The vertical singlet–triplet gap of lumazine, by partitioning

Lumazine, C₆H₄N₄O₂, has the SMILES O=c1[nH]c(=O)c2nccnc2[nH]1, whose order numbers its heavy atoms. It is held planar, with these (y, z) in Å: O1 (1.13, −3.37), C2 (0.58, −2.29), N3 (−0.80, −2.13), C4 (−1.56, −0.94), O5 (−2.77, −0.97), C6 (−0.71, 0.28), N7 (−1.30, 1.48), C8 (−0.50, 2.54), C9 (0.90, 2.41), N10 (1.51, 1.23), C11 (0.69, 0.16), N12 (1.28, −1.09). Hydrogens lie on the outer bisectors, with N–H = 1.01 Å and C–H = 1.09 Å. Ĥ is the Coulomb Hamiltonian of 8 of its 14 valence π electrons (76 electrons in all are frozen) in 8 orbitals: π₄² π₅² π₆² π₇² of Hartree–Fock (RHF) in 6-31G, and the lowest 4 of the 5 virtual π combinations closest to the STO-3G space. Its rounded integrals define a finite-basis problem, not the continuum one. Energies are in mEh, with totals counted from E(RHF) = −596.821 Eh. The Fock levels are π₄ −508 (22% on N12), π₅ −465 (33% on N10), π₆ −440 (42% on N3), π₇ −369 (23% on C8), π₈ 98, π₉ 141 (36% on C11), π₁₀ 212 (29% on C2) and π₁₁ 281 (21% on C2). Percentages are uncertified weights of orbitals on atoms and, below, of vectors in excitations i → a of the RHF determinant (only the largest are listed). The active orbitals are then relaxed to minimize the mean energy of the two states below (CASSCF), and keep their names.

Bound G = E(triplet) − E(singlet) between the lowest states of each spin in these orbitals (labels in Cs), from growing sets of perturbatively selected configurations. Bounds are rounded outwards. Widths are taken from the printed bounds; other table entries, intermediate steps and diagnostics use unrounded values.

As an exception, the bounds on G come from the printed bounds on the two energies. The Ritz bound U is rounded up.

Each set starts from the heaviest configuration in its spin's lowest state, as found by an untimed diagonalization. The kept configurations give a Ritz bound U, with residual r. Replacing Ĥ's block among the others by anything smaller gives a lower bound, as a small Schur complement. Two choices are a flat floor q, and a scaled diagonal U + κ(D − U), with D each configuration's mean energy. The best q and κ are found from that whole block, and proved by Cholesky factorizations. For small r, the scaled bound is usually about U − e₂/κ, where e₂ = Σr²/(D − U) is the second-order correction.

The singlet (1764 ¹A′ states) starts from RHF's occupations. Its largest second-order terms are 7.83 (π₅ π₇ → π₈ π₉), 4.82 (π₅² → π₈²) and 4.07 (π₇² → π₉²). With a residual norm of 222.41 and q = 167, the flat bound is 83.99 − √(83.01² + 222.41²) ≈ −153.5.
kept | ms | U | ‖r‖ | q | flat bound | e₂ | κ | scaled bound | state that limits κ
1 | 2300 | 1.0 | 222 | 167 | −153.5 | 60.3 | 0.40 | −110.3 | 45% π₇ → π₈
6 | 2600 | −16.5 | 197 | 168 | −143.2 | 41.2 | 0.42 | −98.3 | 42% π₇ → π₈
28 | 2000 | −39.4 | 145 | 174 | −118.0 | 20.6 | 0.46 | −81.7 | 33% π₇ → π₈
107 | 2700 | −58.2 | 79.3 | 199 | −89.0 | 4.34 | 0.56 | −66.8 | 27% π₇ → π₈
312 | 2000 | −61.6 | 48.5 | 324 | −68.9 | 1.40 | 0.61 | −64.2 | 3.7% π₆ π₇² → π₈ π₉ π₁₀
794 | 3400 | −63.01 | 21.8 | 382 | −64.26 | 0.259 | 0.69 | −63.42 | 4.6% π₆ π₇² → π₉ π₁₀²
With 312 kept, the scaled bound is 0.90 under the uncertified −63.301, and the flat one 5.6. Plain U − e₂ is no bound: with 1 kept it gives −59.3, above that −63.301.

The triplet (2352 ³A′ states) starts from π₇ → π₈. Left outside is a state that is 52% π₇ → π₉, too low for a useful κ. With a residual norm of 196.65 and q = 121, the flat bound is 148.59 − √(27.59² + 196.65²) ≈ −50.0.
kept | ms | U | ‖r‖ | q | flat bound | e₂ | κ | scaled bound | state that limits κ
1 | 2800 | 176.2 | 197 | 121 | −50.0 | – | – | – | 52% π₇ → π₉
7 | 5700 | 155.9 | 180 | 246 | −1.5 | 40.5 | 0.31 | 47.5 | 21% π₄ → π₉
33 | 6900 | 138.8 | 149 | 274 | 14.0 | 24.8 | 0.35 | 59.6 | 48% π₆ → π₉
133 | 6700 | 120.3 | 103 | 318 | 42.9 | 10.4 | 0.44 | 83.3 | 14% π₆ π₇ → π₈ π₉
400 | 6100 | 109.5 | 68.8 | 532 | 93.8 | 3.61 | 0.57 | 101.5 | 5.4% π₄ π₅ π₆ π₇ → π₈ π₉ π₁₀ π₁₁
1059 | 7200 | 105.7 | 34.9 | 571 | 102.5 | 0.739 | 0.68 | 104.4 | 4.7% π₅ π₆ π₇² → π₈² π₉ π₁₀
With 400 kept, the scaled bound is 3.3 under the uncertified 104.829, and the flat one 11. Plain U − e₂ is no bound: with 7 kept it gives 115.4, above that 104.829. Ignoring the signs outside the kept 400, as Gershgorin's discs do, would cut κ from 0.57 to −1.13.

Row by row, with the better lower bound, G lies in [−51.0, 286.5], [64.0, 254.2], [99.0, 220.5], [141.5, 187.1], [163.1, 173.7] and [167.41, 169.12]. The last is [4.555, 4.602] eV, with a width of 1.0% of the uncertified |G| = 168.1 mEh. In this space the singlet is lower, as row 2 is the first to show.